The lowest band of a two-dimensional electron in a reversing magnetic field

H = −∂²/∂x² + (−i∂/∂y − A(x))² + V(x) acts in the continuum plane. The field B = A′ is −1 for x < 0, 0.5 for 0 < x < 2 and 1 for x > 2, and A(0) = 0. V is −0.5 for 0 < x < 2, and otherwise 0. Enclose E, the bottom of the spectrum.

Bounds are rounded outwards (lower ones down, upper ones up), and the least values of G and the parabolas' minima are rounded down. Gaps come from the printed numbers.

Here A = −x, ½x and x − 1 in turn. For ψ = e^(iky)f(x), the potential for f is (A − k)² + V, with lowest level E(k). The commutator of the two velocities gives H ≥ B + V ≥ −1. Keeping some kinetic energy, H ≥ −0.9975∂²/∂x² + 0.05B + V, a potential with steps −0.05, −0.475 and 0.05 whose spectrum starts above −0.146.

From above, take f = 6 + x − x² on −2 < x < 3, and 0 elsewhere.
x | ∫f² | ∫f′² | ∫Af² | ∫A²f²
−2 to 0 | 496/15 | 62/3 | 292/15 | 1808/105
0 to 2 | 976/15 | 14/3 | 434/15 | 1852/105
2 to 3 | 181/30 | 49/3 | 153/20 | 348/35
The best k is ⟨A⟩ ≈ 0.53808, with energy 0.4000 + 0.4301 − 0.2895 − 0.3123 (the last from V), so E ≤ 0.229.

At k = 0.6, for any continuous F, expanding ∫(f′ + Ff)² ≥ 0 bounds E(k) by the least of G = F′ − F² + (A − 0.6)² + V.
x | F | G | least
below −1 | −0.16 + 0.7x | 1.0344 + 1.424x + 0.51x² | 0.040
−1 to −0.75 | −0.26 + 0.6x | 0.8924 + 1.512x + 0.64x² | 0.020
−0.75 to −0.5 | −0.32 + 0.52x | 0.7776 + 1.5328x + 0.7296x² | 0.038
−0.5 to −0.25 | −0.4 + 0.36x | 0.56 + 1.488x + 0.8704x² | 0.033
−0.25 to 0 | −0.45 + 0.16x | 0.3175 + 1.344x + 0.9744x² | 0.042
0 to 0.25 | −0.45 + 0.44x | 0.0975 − 0.204x + 0.0564x² | 0.050
0.25 to 0.5 | −0.46 + 0.48x | 0.1284 − 0.1584x + 0.0196x² | 0.054
0.5 to 0.75 | −0.46 + 0.48x | 0.1284 − 0.1584x + 0.0196x² | 0.020
0.75 to 1 | −0.49 + 0.52x | 0.1399 − 0.0904x − 0.0204x² | 0.029
1 to 1.25 | −0.53 + 0.56x | 0.1391 − 0.0064x − 0.0636x² | 0.031
1.25 to 1.5 | −0.58 + 0.6x | 0.1236 + 0.096x − 0.11x² | 0.020
1.5 to 1.75 | −0.76 + 0.72x | 0.0024 + 0.4944x − 0.2684x² | 0.045
1.75 to 2 | −1.04 + 0.88x | −0.3416 + 1.2304x − 0.5244x² | 0.021
2 to 2.25 | −0.08 + 0.4x | 2.9536 − 3.136x + 0.84x² | 0.041
2.25 to 2.5 | 0.19 + 0.28x | 2.8039 − 3.3064x + 0.9216x² | 0.030
above 2.5 | −1.61 + x | 0.9679 + 0.02x | 1.017
So E(0.6) ≥ 0.020, against an uncertified estimate of 0.107.

Outside −2.5 ≤ k ≤ 3.5, |A − k| ≥ 2.5 for 0 ≤ x ≤ 2. Any zero of A − k then has 2.5 magnetic lengths of uniform field on each side. Cut out with Neumann ends, that oscillator starts above 0.98|B|, and the potential is higher everywhere else, so E(k) ≥ 0.98. In between, E(k) − k² is a minimum of functions linear in k, so it's concave and lies above its chords. Fine step potentials bound E(k) at each node:
k | E(k) ≥ | parabola below E back to the last node (rounded) | its minimum
−2.5 | 8.354 | – | –
0.3 | 0.156 | k² − 0.7279k + 0.2844 | 0.156 at 0.3
0.53 | 0.106 | k² − 1.0474k + 0.3802 | 0.105 at 0.52
0.6 | 0.107 | k² − 1.1157k + 0.4164 | 0.105 at 0.558
1 | 0.236 | k² − 1.2775k + 0.5135 | 0.105 at 0.64
2.1 | 0.909 | k² − 2.4882k + 1.7242 | 0.176 at 1.24
3.5 | 0.999 | k² − 5.53571k + 8.12400 | 0.462 at 2.77
The weakest stretch, 0.53 to 0.6, gives E ≥ 0.105.

Finite elements at k = 0.558 give E ≤ 0.105974. Adding nodes where the bound is weakest, with each E(k) bounded to five places:
nodes | weakest k | lower | gap/max abs(B) | seconds
2 | 1.11 | −4.7 | 4.8 | 0.9
4 | 0.41 | −0.12 | 0.23 | 1
7 | 0.56 | 0.10562 | 3.5e-4 | 2
9 | 0.55 | 0.105913 | 6.1e-5 | 3
With 9 nodes, the parabolas stay above the unrounded upper bound outside [0.53, 0.6], so any minimizing k lies there.

At k = 0.558, ⟨x⟩ ≈ 0.73, ⟨(A − k)²⟩ ≈ 0.156 and E″ ≈ 1.5, and the regions hold 0.2135, 0.7106 and 0.0759 of the state (uncertified). The band dips at least 0.894 below the bulk Landau level 1.